Spin-polarized electrons in a Landau level at ν = 1/3 with V₁, V₃ and V₅ repulsion: bounds in the thermodynamic limit

Spin-polarized electrons are restricted to a Landau level of the infinite plane, at filling ν = 1/3. Pairs of relative angular momentum m have the energies V₁ = 1, V₃ = 0.4 and V₅ = 0.1, and the others none. The magnetic length is 1. Bound e, the least energy per particle of a translation-invariant state.

Bounds are rounded outwards (lower ones down, upper ones up). Gaps come from the printed numbers.

Uniform Hartree–Fock has e₀ = 2ν Σ V_m = 1. Fourier components b_G of the local filling add Σ b_G² U(G)/(2ν), where U = 4 Σ V_m L_m(G²) exp(−G²/2) = (6 − (54/5) G² + (22/5) G⁴ − (14/15) G⁶ + (1/12) G⁸ − (1/300) G¹⁰) exp(−G²/2). These periodic states (the crystals are triangular), averaged over translations, bound e from above. Each shows its first shells with |b_G| > 0.002, with U at the unrounded G, and r collects the other shells and the rounding.
Stripes of wave number 1.35, G ≈ 1.35, 2.70, 5.40: e₀ + (3/2)·[2·0.276²·(−1.554) + 2·0.138²·(−0.882) + 2·0.069²·(−0.014) + r] ≤ 0.596, with r ≈ 0.0006.
Electron crystal, G ≈ 1.56, 2.69, 3.11: e₀ + (3/2)·[6·0.182²·(−1.496) + 6·0.055²·(−0.885) + 6·0.029²·(−0.668) + r] ≤ 0.525, with r ≈ 3×10⁻⁵.
Two-electron bubbles, G ≈ 1.10, 1.90, 2.20: e₀ + (3/2)·[6·0.172²·(−1.151) + 6·0.013²·(−1.222) + 6·0.021²·(−1.080) + r] ≤ 0.649, with r ≈ −0.026.
Three-electron bubbles, G ≈ 0.90, 1.56, 1.80: e₀ + (3/2)·[6·0.170²·(−0.202) + 6·0.006²·(−1.496) + 6·0.027²·(−1.300) + r] ≤ 0.897, with r ≈ −0.028.

The pair projector on m has the Fourier transform 4π L_m(q²) exp(−q²/2), with Laguerre's L_m. A positive-definite interaction costs at least its Hartree energy less its self-energy, which for that projector is ν − (−1)^m per particle. Pairs with even m don't occur, so their energies can be changed freely, and the others can be lowered. So use any pair energies w_m with w_m ≤ V_m for odd m and P(x) = Σ w_m L_m(x) ≥ 0 for x = q² ≥ 0. Then e ≥ −(2/3) Σ_even w_m + (4/3) Σ_odd w_m.
With w₀, …, w₆ = 1.624, 1, 0.658, 0.4, 0.23, 0.1, 0.05, Σ w_m L_m(x) = 4.062 − 5.236 x + 4.988 x²/2! − 3.32 x³/3! + 1.48 x⁴/4! − 0.4 x⁵/5! + 0.05 x⁶/6!. An exact root count shows P ≥ 0, with local minima of 0.0012 at q ≈ 1.51, 0.017 at q ≈ 2.72 and 0.35 at q ≈ 3.76. So e ≥ (−2/3)·2.562 + (4/3)·1.5 ≥ 0.292.

The table gives the best such bound, with w_m to six places, as more m are used, so its rows are separate certificates that can beat the more coarsely rounded working above. It also describes the dual optimum (uncertified): the rings where P = 0, which carry all its structure factor, and its pairs per particle in each channel, which would be 2/3 without correlations.
m ≤ | e ≥ | gap | first rings, q | pairs, m = 1, 3, … | time
0 | 0.000 | 111% | – | – | 7 ms
2 | 0.000 | 111% | – | – | 0.2 s
4 | 0.000 | 111% | – | – | 0.4 s
6 | 0.294 | 49% | 1.51, 2.73, 3.78 | 0.07, 0.17, 1.57 | 0.4 s
8 | 0.294 | 49% | 1.51, 2.73, 3.78 | 0.07, 0.17, 1.56, 2.52 | 0.2 s
12 | 0.308 | 46% | 1.50, 2.70, 3.38 | 0.10, 0, 2.06, 1.39 | 0.3 s
20 | 0.313 | 45% | 1.50, 2.54, 3.08 | 0.10, 0, 2.15, 1.17 | 0.5 s
32 | 0.313 | 45% | 1.50, 2.54, 3.08 | 0.10, 0, 2.17, 1.14 | 0.9 s
So 0.313 ≤ e ≤ 0.525, with the lower bound from the row m ≤ 20, whose own certificate isn't printed. Gaps are shares of e₀ − 0.525 = 0.475, and include the trial state's error.

Other fillings, with m ≤ 20:
ν | e ≥ | e ≤ | best state tried
1/6 | 0.000 | 0.026 | electron crystal
1/4 | 0.029 | 0.210 | electron crystal
2/5 | 0.575 | 0.801 | electron crystal
1/2 | 0.976 | 1.170 | two-electron bubbles